A random-field ferromagnet on the kagome lattice, repeating every 18 sites

The infinite kagome lattice consists of the integer points (x, y) with x and y not both even, with metric R² = x² + xy + y². Spins σ = ±1 have H = −Σ J σσ′ − Σ η σ, with bonds on the pairs at R² = 1. The couplings have periods (6,0) and (0,4). A cell's sites are a (1,0), b (3,0), c (5,0), d (0,1), e (1,1), f (2,1), g (3,1), h (4,1), i (5,1), j (1,2), k (3,2), l (5,2), m (0,3), n (1,3), o (2,3), p (3,3), q (4,3), r (5,3). Two letters name a bond, which may cross into the next cell. Unless listed, J = 1 and η = 0.

Sample 1: η = −1 on a, k; η = 1 on f; η = −2 on i, j; η = −3 on b, d; η = 3 on l, r; η = −4 on o; η = 4 on h.
Sample 2: η = −1 on i; η = 1 on k, l, n; η = −2 on m, r; η = 2 on d; η = −3 on f, o; η = 3 on a, b, q; η = −4 on c, g, h; η = 4 on j.
Sample 3: η = −1 on a, g, i, n, p; η = 1 on b, k; η = −2 on c; η = 2 on d, l, o; η = −4 on r; η = 4 on e, f, h, j, q.
Sample 4: η = 1 on d, r; η = −2 on b, i; η = 2 on k; η = −4 on q; η = 4 on l, o.

Bound each sample's ground-state energy per cell, E₀, over all configurations of the infinite lattice.

Per cell, E = −S + 2W, where S is the sum of the strengths |J| and |η|, and W is that sum over the broken (positive) terms. A path of bonds between opposite fields, written [a…b], must break a bond or an end's field. If such paths are weighted so that those through each term add to at most its strength, their total weight is at most W. Those tried here repeat no letter and have at most 6 terms.

Sample 1 has S = 63. Its shortest candidates have 3 terms ([bf], [dl], [fj], [hi], [hk], [il]), and the best weights give W ≥ 5. Breaking dl, hi, hk, il, f in every cell (a single letter is a field) would pay for these, but gives [bgh] no break. Allowing up to 4, 5 terms (25, 78 candidates) gives 9, 11.
The certificate puts weight 1 on [bf], [dl], [hi], [hk], [il], [bgh], [bqr], [dich], [jmcr], [jnmr], [lqpo]. So E₀ ≥ −63 + 2·11 = −41.
Setting σ = −1 on the whole cell breaks f, h, l, r, so W = 11 and E₀ = −41. The shortest paths proved 45% of W. A ground state can break terms with spare strength only at zero density, and here these are ad, ae, an, ao, bp, de, ef, ej, fg, fj, gk, ko, kp, lr, no, a, d, o.

Sample 2 has S = 77. Its shortest candidates have 3 terms ([ao], [bf], [bg], [di], [fj], [gk], [hk], [il], [jm], [ko], [lr], [mn], [no], [qr]), and the best weights give W ≥ 10. Breaking ao, bf, bg, di, fj, jm, qr, k, l, n in every cell would pay for these, but gives [aef] no break. Allowing up to 4, 5 terms (59, 183 candidates) gives 14, 15.
The certificate puts weight 1 on [ao], [bf], [bg], [di], [fj], [hk], [jm], [no], [qr], [def], [hil], [jnm], [opq], [qlr], [bpkg]. So E₀ ≥ −77 + 2·15 = −47.
Setting σ = −1 only on c, f, g, h, i, k, m, o, r breaks ao, bf, bg, di, ef, fj, il, jm, kp, lr, mn, no, op, qr, k, so W = 15 and E₀ = −47. The shortest paths proved 67% of W. Strength is spare on ad, ae, an, bq, ch, ci, cm, cr, dl, ej, fg, gh, ko, mr, a, c, g, h, j.

Sample 3 has S = 75. Its shortest candidates have 3 terms ([ad], [ae], [ao], [bg], [bp], [ch], [di], [fg], [gh], [gk], [hi], [il], [jn], [kp], [lr], [no], [op], [pq], [qr]), and the best weights give W ≥ 8. Breaking ch, lr, qr, a, g, i, n, p in every cell would pay for these, but gives [cih] no break. Allowing up to 4, 5 terms (68, 196 candidates) gives 10, 11.
The certificate puts weight 1 on [ao], [bg], [il], [kp], [lr], [no], [qr], [cid], [hcr], [jmr], [cmnj]. So E₀ ≥ −75 + 2·11 = −53.
Setting σ = +1 on the whole cell breaks a, c, g, i, n, p, r, so W = 11 and E₀ = −53. The shortest paths proved 73% of W.

Sample 4 has S = 56. Its shortest candidates have 3 terms ([di], [il], [lq], [qr]), and the best weights give W ≥ 4. Breaking di, il, lq, qr in every cell would pay for these, but gives [bgk] no break. Allowing up to 4, 5 terms (19, 48 candidates) gives 7, 8.
The certificate puts weight 1 on [il], [lq], [qr], [bpo], [idl], [kpq], [bfed], [kgbq]. So E₀ ≥ −56 + 2·8 = −40.
Setting σ = +1 on the whole cell breaks b, i, q, so W = 8 and E₀ = −40. The shortest paths proved 50% of W. Strength is spare on ad, ae, an, ao, ch, ci, cm, cr, ej, fg, fj, gh, hi, hk, jm, jn, ko, lr, mn, mr, no, l, o.

All this took 2 s.